Keeping one direction of a positive remainder for a Coulomb-plus-cubic potential in four dimensions

(a) A particle in four dimensions has H = −∇² + V with V = r³/2 + 10/r (ħ²/2m = 1). E₀ is its lowest energy with angular momentum ℓ = 2. Compare V with a solvable potential, then improve that bound by the Cauchy–Schwarz inequality.
(b) As in (a), with V = 4r³ + 10/r.

Bounds are rounded outwards (lower ones down, upper ones up). Percentages come from the rounded numbers as printed.

(a) Writing ψ = r²Yf(r), with Y a spherical harmonic, makes f a radial function in 8 dimensions, with ∇²f = f″ + 7f′/r and weight r⁷.

With the Coulomb potential V₀ = −21/(2r), H₀ has levels eₙ = −441/(4(2n + 7)²). It has φ = e^(−3r/2) at energy e₀ = −9/4 and a gap Δ = 8/9 above it. The remainder P = V − V₀ − 14 is nonnegative,
  r(V − V₀ − 14) = r⁴/2 − 14r + 41/2 = (r − 2)²(r²/2 + 2r + 4) + 2(r − 3/2)² ≥ 0
and dropping it gives E₀ ≥ −9/4 + 14 = 47/4.

Keep instead P ≥ |Pφ⟩⟨Pφ|/⟨P⟩ and H₀ ≥ e₀ + Δ(1 − |φ⟩⟨φ|). Their sum exceeds e₀ by at least the lower eigenvalue δ of a 2 × 2 matrix on the span of φ and Pφ, with trace Δ + ⟨P²⟩/⟨P⟩ and determinant Δ⟨P⟩. Averaging over the normalized φ², ⟨rⁿ⁺¹⟩/⟨rⁿ⟩ = (n + 8)/3, so ⟨1/r²⟩ = 3/14, ⟨1/r⟩ = 3/7, ⟨r²⟩ = 8, ⟨r³⟩ = 80/3 and ⟨r⁶⟩ = 45760/27. Then
  ⟨P⟩ = ⟨r³/2 − 14 + 41/(2r)⟩ = 40/3 − 14 + 123/14 = 341/42
  ⟨P²⟩ = ⟨r⁶/4 − 14r³ + 41r²/2 + 196 − 574/r + 1681/(4r²)⟩ = 11440/27 − 1120/3 + 164 + 196 − 246 + 5043/56 = 384689/1512
  trace = 8/9 + (384689/1512)/(341/42) = 131867/4092 and determinant = 1364/189
so E₀ ≥ 47/4 + δ = 47/4 + 131867/8184 − √((131867/8184)² − 1364/189) > 11.975. From above, φ itself gives E₀ ≤ 47/4 + 341/42 = 1669/84 < 19.870.

Take f = (1 − r/4)φ with φ = r⁶ e^(−9r/2), so that f′/φ = 9r/8 − 25/4 + 6/r. Averaging over the normalized φ², ⟨rⁿ⁺¹⟩/⟨rⁿ⟩ = (n + 20)/9, so ⟨1/r²⟩ = 9/38, ⟨1/r⟩ = 9/19, ⟨r⟩ = 20/9, ⟨r²⟩ = 140/27, ⟨r³⟩ = 3080/243, ⟨r⁴⟩ = 70840/2187 and ⟨r⁵⟩ = 566720/6561. Then
  norm = ⟨r²/16 − r/2 + 1⟩ = 35/108 − 10/9 + 1 = 23/108
  kinetic = ⟨81r²/64 − 225r/16 + 841/16 − 75/r + 36/r²⟩ = 105/16 − 125/4 + 841/16 − 675/19 + 162/19 = 7/8
  potential = ⟨r⁵/32 − r⁴/4 + r³/2 + 5r/8 − 5 + 10/r⟩ = 17710/6561 − 17710/2187 + 1540/243 + 25/18 − 5 + 90/19 = 514745/249318
and E₀ ≤ (7/8 + 514745/249318)/(23/108) < 13.804.

So 11.975 ≤ E₀ ≤ 13.804, a gap of 33% of the height above the bottom of the well (5.46). Numerically (uncertified) E₀ ≈ 13.7542. On the same scale the lower bounds 11.750 and 11.975 miss it by 37% and 33%, and the upper bounds 19.870 and 13.804 by 112% and 0.91%. The projection recovers 11% of what dropping P lost. Temple's inequality can't use this φ and this gap, because ⟨P⟩ ≥ Δ.

(b) With the Coulomb potential V₀ = −21/r, H₀ has levels eₙ = −441/(2n + 7)². It has φ = e^(−3r) at energy e₀ = −9 and a gap Δ = 32/9 above it. The remainder P = V − V₀ − 125/4 is nonnegative,
  r(V − V₀ − 125/4) = 4r⁴ − 125r/4 + 31 = (r − 5/4)²(4r² + 10r + 75/4) + 109/64 ≥ 0
and dropping it gives E₀ ≥ −9 + 125/4 = 89/4.

Averaging over the normalized φ², ⟨rⁿ⁺¹⟩/⟨rⁿ⟩ = (n + 8)/6, so ⟨1/r²⟩ = 6/7, ⟨1/r⟩ = 6/7, ⟨r²⟩ = 2, ⟨r³⟩ = 10/3 and ⟨r⁶⟩ = 715/27. Then
  ⟨P⟩ = ⟨4r³ − 125/4 + 31/r⟩ = 40/3 − 125/4 + 186/7 = 727/84
  ⟨P²⟩ = ⟨16r⁶ − 250r³ + 248r² + 15625/16 − 3875/(2r) + 961/r²⟩ = 11440/27 − 2500/3 + 496 + 15625/16 − 11625/7 + 5766/7 = 97603/432
  trace = 32/9 + (97603/432)/(727/84) = 86253/2908 and determinant = 5816/189
so E₀ ≥ 89/4 + δ = 89/4 + 86253/5816 − √((86253/5816)² − 5816/189) > 23.32. From above, φ itself gives E₀ ≤ 89/4 + 727/84 = 649/21 < 30.91.

Take f = (1 − r/4)φ with φ = r⁴ e^(−6r), so that f′/φ = 3r/2 − 29/4 + 4/r. Averaging over the normalized φ², ⟨rⁿ⁺¹⟩/⟨rⁿ⟩ = (n + 16)/12, so ⟨1/r²⟩ = 24/35, ⟨1/r⟩ = 4/5, ⟨r⟩ = 4/3, ⟨r²⟩ = 17/9, ⟨r³⟩ = 17/6, ⟨r⁴⟩ = 323/72 and ⟨r⁵⟩ = 1615/216. Then
  norm = ⟨r²/16 − r/2 + 1⟩ = 17/144 − 2/3 + 1 = 65/144
  kinetic = ⟨9r²/4 − 87r/4 + 1033/16 − 58/r + 16/r²⟩ = 17/4 − 29 + 1033/16 − 232/5 + 384/35 = 491/112
  potential = ⟨r⁵/4 − 2r⁴ + 4r³ + 5r/8 − 5 + 10/r⟩ = 1615/864 − 323/36 + 34/3 + 5/6 − 5 + 8 = 6967/864
and E₀ ≤ (491/112 + 6967/864)/(65/144) = 5791/210 < 27.58.

So 23.32 ≤ E₀ ≤ 27.58, a gap of 32% of the height above the bottom of the well (13.4). Numerically (uncertified) E₀ ≈ 27.364. On the same scale the lower bounds 22.25 and 23.32 miss it by 38% and 30%, and the upper bounds 30.91 and 27.58 by 26% and 1.6%. The projection recovers 21% of what dropping P lost. Temple's inequality can't use this φ and this gap, because ⟨P⟩ ≥ Δ.